Two-dimensional H in an anisotropic trap: a lower bound from the local energy, built term by term

An electron moves in the xz plane at distance r from a charge 1 fixed at the origin, and at distance ρ from the z axis. A harmonic trap centred on the origin has frequency 10 along z and 40 across. E is the ground-state energy. In atomic units
  H = −∇²/2 + V, with V = −1/r + 800ρ² + 50z².
A large variational calculation gives E ≈ 16.2748 (computed). The task is to prove a lower bound without a basis set.

The configurations are 0 ≤ ρ ≤ r, and V = −1/r + 50r² + 750ρ². The lowest state is unique and has no nodes, so it is a function of r and ρ². With Δ = ∇², off the axis,
  |∇r|² = 1, |∇ρ|² = 1, ∇r·∇ρ = ρ/r, Δr = 1/r, Δρ = 0.

The local energy of φ = exp(−S) is
  W = Hφ/φ = V + ΔS/2 − |∇S|²/2.
For any state ψ of this form, integration by parts gives ⟨ψ|H − W|ψ⟩ = ∫|∇ψ − ψ∇φ/φ|²/2 ≥ 0, so E ≥ inf W (Barta's inequality). Here S must be finite inside the region. It may have cusps, but no kink across a line, which would add a delta function to W. W is concave in the coefficients of S, so optimizing them is a convex problem with one constraint for each configuration, and only a few constraints are active. Adding a multiple of f to S changes W at the rate Δf/2 − ∇S·∇f. It can raise the best bound by at most its coefficient times the sum of these rates, weighted by the active constraints' Lagrange multipliers. Limits are for ε → 0⁺. Where W diverges, the constraint is that its leading coefficient is not negative, and the rates are those of that coefficient. The rates use the printed coefficients. Multipliers and optimized values are only computed. The multipliers add up to 1, apart from those where W diverges, and negligible ones are left out. “Proved” means that W ≥ the bound, with its denominators cleared, was verified rigorously for all configurations by Bernstein subdivision. Proved bounds are rounded down, and the gaps and their percentages come from the bounds and E as printed.

Start with S = αr, for which
  W = (α − 2)/(2r) − α²/2 + 50r² + 750ρ².
With α = 3, E ≥ −0.2 is proved, which leaves a gap of 16 to the computed E.
At the optimum, the active constraint is:
  (1) r = 0.17, ρ = 0 (along the axis): W = −α²/2 + 50α/17 − 15087/3400, multiplier 1
Constraint (1) lies on ρ = 0, where
  W = (α − 2)/(2r) − α²/2 + 50r².

Each new term comes from a scan of simple ones, with constants sized from the variational wave function. Every candidate in turn is added, with all the coefficients roughly optimized, and one is picked by how much of the gap it closes, with a penalty for a long Δf. The other candidates shown are sampled afterwards, favouring those that gain, but leaving out any that beat it or nearly tie. Pairs of the candidates shown are tried too, though some may be skipped. A pair is kept only if it looks clearly better than those tried that include the term picked and have no tiny coefficient. The search also tries dropping a term that it added earlier, or changing any constant in it. These tries are reported only when they are adopted.

Round 1. About 60 candidates are tried for a term βf, including these:
  f = ρ⁶/r⁵, Δf = 30ρ⁴/r⁵ − 35ρ⁶/r⁷.
  f = rρ²/(0.05 + r), Δf = 2r/(0.05 + r) + 5ρ²/(r(0.05 + r)) − 7ρ²/(0.05 + r)² + 2rρ²/(0.05 + r)³.
  f = ln(0.03 + ρ²), Δf = 2/(0.03 + ρ²) − 4ρ²/(0.03 + ρ²)².
  f = ln(0.1 + r²), Δf = 40/(1 + 10r²)².
  f = r²ρ²/(0.02 + r²), Δf = 2r²/(0.02 + r²) + 12ρ²/(0.02 + r²) − 20r²ρ²/(0.02 + r²)² + 8r⁴ρ²/(0.02 + r²)³.
With all the coefficients optimized again:
  f | rate at (1) | best β | bound
  ρ⁶/r⁵ | 0 | no gain (meaning under about 1% of what is left to gain)
  rρ²/(0.05 + r) | 0.77 | 17 | 12.3
  ln(0.03 + ρ²) | 33 | 0.27 | 6.9
  ln(0.1 + r²) | 4.1 | 0.33 | 1.0
  r²ρ²/(0.02 + r²) | 0.59 | 16 | 7.7
Keep rρ²/(0.05 + r), so that S = αr + βrρ²/(0.05 + r).
With β = 17 and α = 3, E ≥ 12.3 is proved, which leaves a gap of 4.0.
At the optimum, the active constraints are:
  (1) r = 0.1, ρ = 0 (along the axis): W = −α²/2 + 5α + 2β/3 − 19/2, multiplier 0.76
  (2) r = 0.2, ρ = 0.2 (perpendicular to the axis): multiplier 0.24
Constraint (2) lies on r = ρ, where
  W = (α − 2)/(2ρ) + 800ρ² + 7βρ/(2(0.05 + ρ)) − 7βρ²/(2(0.05 + ρ)²) + βρ³/(0.05 + ρ)³ − (α + 3βρ²/(0.05 + ρ) − βρ³/(0.05 + ρ)²)²/2.

Round 2. About 60 candidates are tried for a term γf, including these:
  f = ln(0.5 + r), Δf = 2/(r(1 + 2r)²).
  f = r², Δf = 4.
  f = ρ²/(0.05 + r), Δf = 2/(0.05 + r) − 5ρ²/(r(0.05 + r)²) + 2ρ²/(0.05 + r)³.
  f = (r² − ρ²)/(0.02 + r²), Δf = 2/(0.02 + r²) − 12r²/(0.02 + r²)² + 12ρ²/(0.02 + r²)² + 8r⁴/(0.02 + r²)³ − 8r²ρ²/(0.02 + r²)³.
With all the coefficients optimized again:
  f | rates at (1), (2) | weighted sum | best γ | bound
  ln(0.5 + r) | 1.9, −10 | −0.96 | −2.5 | 14.4
  r² | 1.4, −1.6 | 0.68 | 3.7 | 14.7
  ρ²/(0.05 + r) | 6.7, −10 | 2.7 | 0.28 | 12.8
  (r² − ρ²)/(0.02 + r²) | −32, 17 | −20 | −0.039 | 12.8
Keep r², so that S = αr + βrρ²/(0.05 + r) + γr².
With γ = 3.7, β = 14.8 and α = 2.35, E ≥ 14.59 is proved, which leaves a gap of 1.7.
At the optimum, the active constraints are:
  (1) r = 0.067, ρ = 0 (along the axis): multiplier 0.51
  (2) r = 0.3, ρ = 0 (along the axis): W = −α²/2 − 3αγ/5 − 9γ²/50 + 5α/3 + 6β/7 + 2γ + 7/6, multiplier 0.36
  (3) r = 0.27, ρ = 0.27 (perpendicular to the axis): multiplier 0.13

Round 3. Try other constants in the term rρ²/(0.05 + r), written as rρ²/(k + r):
  k = 0.01: 15.05
  k = 0.02: 15.23
  k = 0.1: 13.25
  k = 0.3: 9.50
Keep k = 0.02, so that S = αr + βrρ²/(0.02 + r) + γr².
With γ = 3.6, β = 13.46 and α = 2.17, E ≥ 15.2 is proved, which leaves a gap of 1.1.
At the optimum, the active constraints are:
  (1) r = 0.29, ρ = 0 (along the axis): multiplier 0.4
  (2) r = 0.162, ρ = 0.162 (perpendicular to the axis): multiplier 0.41
  (3) r = 0.029, ρ = 0 (along the axis): multiplier 0.19

Round 4. About 60 candidates are tried for a term δf, including these:
  f = (r² − ρ²)/(0.02 + r²).
  f = r²/(0.1 + r²), Δf = 4/(0.1 + r²) − 12r²/(0.1 + r²)² + 8r⁴/(0.1 + r²)³.
  f = ρ²/(0.5 + r), Δf = 2/(0.5 + r) − 5ρ²/(r(0.5 + r)²) + 2ρ²/(0.5 + r)³.
  f = ρ⁴/r³, Δf = 12ρ²/r³ − 15ρ⁴/r⁵.
  f = rρ²/(0.02 + r²), Δf = 2r/(0.02 + r²) + 5ρ²/(r(0.02 + r²)) − 16rρ²/(0.02 + r²)² + 8r³ρ²/(0.02 + r²)³.
  f = r²ρ²/(0.1 + r²), Δf = 2r²/(0.1 + r²) + 12ρ²/(0.1 + r²) − 20r²ρ²/(0.1 + r²)² + 8r⁴ρ²/(0.1 + r²)³.
  f = ρ⁴/(0.05 + r)³, Δf = 12ρ²/(0.05 + r)³ − 27ρ⁴/(r(0.05 + r)⁴) + 12ρ⁴/(0.05 + r)⁵.
With all the coefficients optimized again:
  f | rates at (1), (2), (3) | weighted sum | best δ | bound
  (r² − ρ²)/(0.02 + r²) | −16, 22, 30 | 8.3 | 0.013 | 15.28
  r²/(0.1 + r²) | −6.8, −7.8, 18 | −2.5 | −0.048 | 15.30
  ρ²/(0.5 + r) | 1.27, −2.52, 1.89 | −0.17 | −0.58 | 15.28
  ρ⁴/r³ | 0, −17, 0 | −7.0 | −0.030 | 15.41
  rρ²/(0.02 + r²) | 2.8, −7.0, 1.4 | −1.5 | −0.33 | 15.55
  r²ρ²/(0.1 + r²) | 0.46, 0.16, 0.0083 | 0.25 | 1.3 | 15.44
  ρ⁴/(0.05 + r)³ | 0, −7.9, 0 | −3.2 | −0.079 | 15.42
Some of their pairs, including the one that looked best, as δf + ηg:
  f | g | best δ, η | bound
  ρ²/(0.5 + r) | rρ²/(0.02 + r²) | 1.0, −0.56 | 15.76
  r²/(0.1 + r²) | ρ²/(0.5 + r) | −0.040, −0.38 | 15.32
  r²ρ²/(0.1 + r²) | ρ⁴/(0.05 + r)³ | 1.3, −0.090 | 15.63
  ρ²/(0.5 + r) | r²ρ²/(0.1 + r²) | 2.8, 4.6 | 15.84
Keep ρ²/(0.5 + r) and r²ρ²/(0.1 + r²), so that S = αr + βrρ²/(0.02 + r) + γr² + δρ²/(0.5 + r) + ηr²ρ²/(0.1 + r²).
With η = 4.5, δ = 2.8, γ = 3.82, β = 7.94 and α = 2.05, E ≥ 15.82 is proved, which leaves a gap of 0.45.
At the optimum, the active constraints are:
  (1) r = 0.24, ρ = 0 (along the axis): multiplier 0.54
  (2) r = 0.11, ρ = 0.11 (perpendicular to the axis): multiplier 0.29
  (3) r = 0.29, ρ = 0.29 (perpendicular to the axis): multiplier 0.09
  (4) r = 0.016, ρ = 0 (along the axis): multiplier 0.08

Round 5. Try other constants in the term rρ²/(0.02 + r), written as rρ²/(k + r):
  k = 0.05: 15.92
  k = 0.1: 15.97
Keep k = 0.1, so that S = αr + βrρ²/(0.1 + r) + γr² + δρ²/(0.5 + r) + ηr²ρ²/(0.1 + r²).
With η = 4.7, δ = 4.9, γ = 3.82, β = 6.34 and α = 2.007, E ≥ 15.97 is proved, which leaves a gap of 0.30.
At the optimum, the active constraints are:
  (1) r = 0.227, ρ = 0 (along the axis): multiplier 0.59
  (2) r = 0.104, ρ = 0.104 (perpendicular to the axis): multiplier 0.2
  (3) r = 0.252, ρ = 0.252 (perpendicular to the axis): multiplier 0.14
  (4) r = 0.014, ρ = 0 (along the axis): multiplier 0.07

Round 6. About 45 candidates are tried for a term ζf, including these:
  f = ρ⁴/(0.2 + r)², Δf = 12ρ²/(0.2 + r)² − 18ρ⁴/(r(0.2 + r)³) + 6ρ⁴/(0.2 + r)⁴.
  f = ρ⁴/(0.05 + r)², Δf = 12ρ²/(0.05 + r)² − 18ρ⁴/(r(0.05 + r)³) + 6ρ⁴/(0.05 + r)⁴.
  f = ρ⁴/r³.
  f = (r² − ρ²)²/(0.05 + r)², Δf = 4800(r + 10r² + 30ρ² + 400rρ²)(r² − ρ²)/(r(1 + 20r)⁴).
  f = ρ²/(0.02 + r²), Δf = 2/(0.02 + r²) − 12ρ²/(0.02 + r²)² + 8r²ρ²/(0.02 + r²)³.
  f = r/(0.03 + ρ²), Δf = 1/(r(0.03 + ρ²)) − 2r/(0.03 + ρ²)² − 4ρ²/(r(0.03 + ρ²)²) + 8rρ²/(0.03 + ρ²)³.
  f = ln(0.1 + r²).
With all the coefficients optimized again:
  f | rates at (1), (2), (3), (4) | weighted sum | best ζ | bound
  ρ⁴/(0.2 + r)² | 0, 0.17, −1.8, 0 | −0.22 | −0.78 | 16.14
  ρ⁴/(0.05 + r)² | 0, −0.085, −4.0, 0 | −0.58 | −0.32 | 16.12
  ρ⁴/r³ | 0, −20, −17, 0 | −6.4 | −0.0062 | 15.98
  (r² − ρ²)²/(0.05 + r)² | −0.92, 0, 0, 0.19 | −0.53 | −0.30 | 16.09
  ρ²/(0.02 + r²) | 14, −43, −31, 50 | −1.2 | −0.013 | 15.98
  r/(0.03 + ρ²) | −300, −65, 54, 1100 | −110 | −0.0013 | 16.08
  ln(0.1 + r²) | −2.5, 6.2, −26, 19 | −2.5 | −0.030 | 16.03
Keep ρ⁴/(0.2 + r)², so that S = αr + βrρ²/(0.1 + r) + γr² + δρ²/(0.5 + r) + ηr²ρ²/(0.1 + r²) + ζρ⁴/(0.2 + r)².
With ζ = −0.8, η = 5.2, δ = 4.84, γ = 3.88, β = 6.454 and α = 2.0123, E ≥ 16.14 is proved, which leaves a gap of 0.13.
At the optimum, the active constraints are:
  (1) r = 0.267, ρ = 0.128 (at 29° to the axis): multiplier 0.33
  (2) r = 0.2, ρ = 0 (along the axis): multiplier 0.28
  (3) r = 0.098, ρ = 0.091 (at 68° to the axis): multiplier 0.25
  (4) r = 0.02, ρ = 0 (along the axis): multiplier 0.09
  (5) r = 0.27, ρ = 0.27 (perpendicular to the axis): multiplier 0.05

Round 7. Try other constants in the term rρ²/(0.1 + r), written as rρ²/(k + r):
  k = 0.05: 16.090
  k = 0.3: 16.188
  k = 0.5: 15.989
Keep k = 0.3, so that S = αr + βrρ²/(0.3 + r) + γr² + δρ²/(0.5 + r) + ηr²ρ²/(0.1 + r²) + ζρ⁴/(0.2 + r)².
With ζ = −0.8, η = 2.1, δ = 5.2, γ = 3.885, β = 11.78 and α = 2.0001, E ≥ 16.185 is proved, which leaves a gap of 0.090.
At the optimum, the active constraints are:
  (1) r = 0.224, ρ = 0.098 (at 26° to the axis): multiplier 0.53
  (2) r = 0.189, ρ = 0.052 (at 16° to the axis): multiplier 0.21
  (3) r = 0.068, ρ = 0.058 (at 59° to the axis): multiplier 0.16
  (4) r = 0.26, ρ = 0.26 (perpendicular to the axis): multiplier 0.08
  (5) r = 0.006, ρ = 0 (along the axis): multiplier 0.02

Round 8. About 45 candidates are tried for a term κf, including these:
  f = ln(0.1 + r²).
  f = ln(0.1 + r² − ρ²), Δf = 2/(0.1 + r² − ρ²) − 4r²/(0.1 + r² − ρ²)² + 4ρ²/(0.1 + r² − ρ²)².
  f = r²/(0.1 + r²).
  f = ρ²/(r(0.5 + r)), Δf = 2/(r(0.5 + r)) − 3ρ²/(r³(0.5 + r)) − 3ρ²/(r²(0.5 + r)²) + 2ρ²/(r(0.5 + r)³).
One more from the sample is left out, because its weighted sum of rates is unreliable.
With all the coefficients optimized again:
  f | rates at (1), (2), (3), (4), (5) | weighted sum | best κ | bound
  ln(0.1 + r²) | −5.8, 0.13, 13, −27, 20 | −2.7 | −0.024 | 16.223
  ln(0.1 + r² − ρ²) | −6.8, −5.4, 8.7, 10, 9.7 | −2.4 | −0.023 | 16.217
  r²/(0.1 + r²) | −6.8, −2.8, 12, −19, 20 | −3.4 | −0.014 | 16.210
  ρ²/(r(0.5 + r)) | 0.61, 5.3, −11, −14, 330 | 5.2 | no gain
Keep ln(0.1 + r²), so that S = αr + βrρ²/(0.3 + r) + γr² + δρ²/(0.5 + r) + ηr²ρ²/(0.1 + r²) + ζρ⁴/(0.2 + r)² + κ ln(0.1 + r²).
With κ = −0.024, ζ = −0.75, η = 1.6, δ = 5.16, γ = 4.1, β = 12.18 and α = 2.006, E ≥ 16.219 is proved, which leaves a gap of 0.056.

In all, S = 2.006r + 12.18rρ²/(0.3 + r) + 4.1r² + 5.16ρ²/(0.5 + r) + 1.6r²ρ²/(0.1 + r²) − 0.75ρ⁴/(0.2 + r)² − 0.024 ln(0.1 + r²)
gives E ≥ 16.219. The gap is 0.34% of the first one. Optimized, all the terms give 16.223, and leaving out one that was added earlier would give:
  without rρ²/(0.3 + r): 15.16
  without r²: 14.99
  without ρ²/(0.5 + r): 12.8
  without r²ρ²/(0.1 + r²): 16.07
  without ρ⁴/(0.2 + r)²: 16.080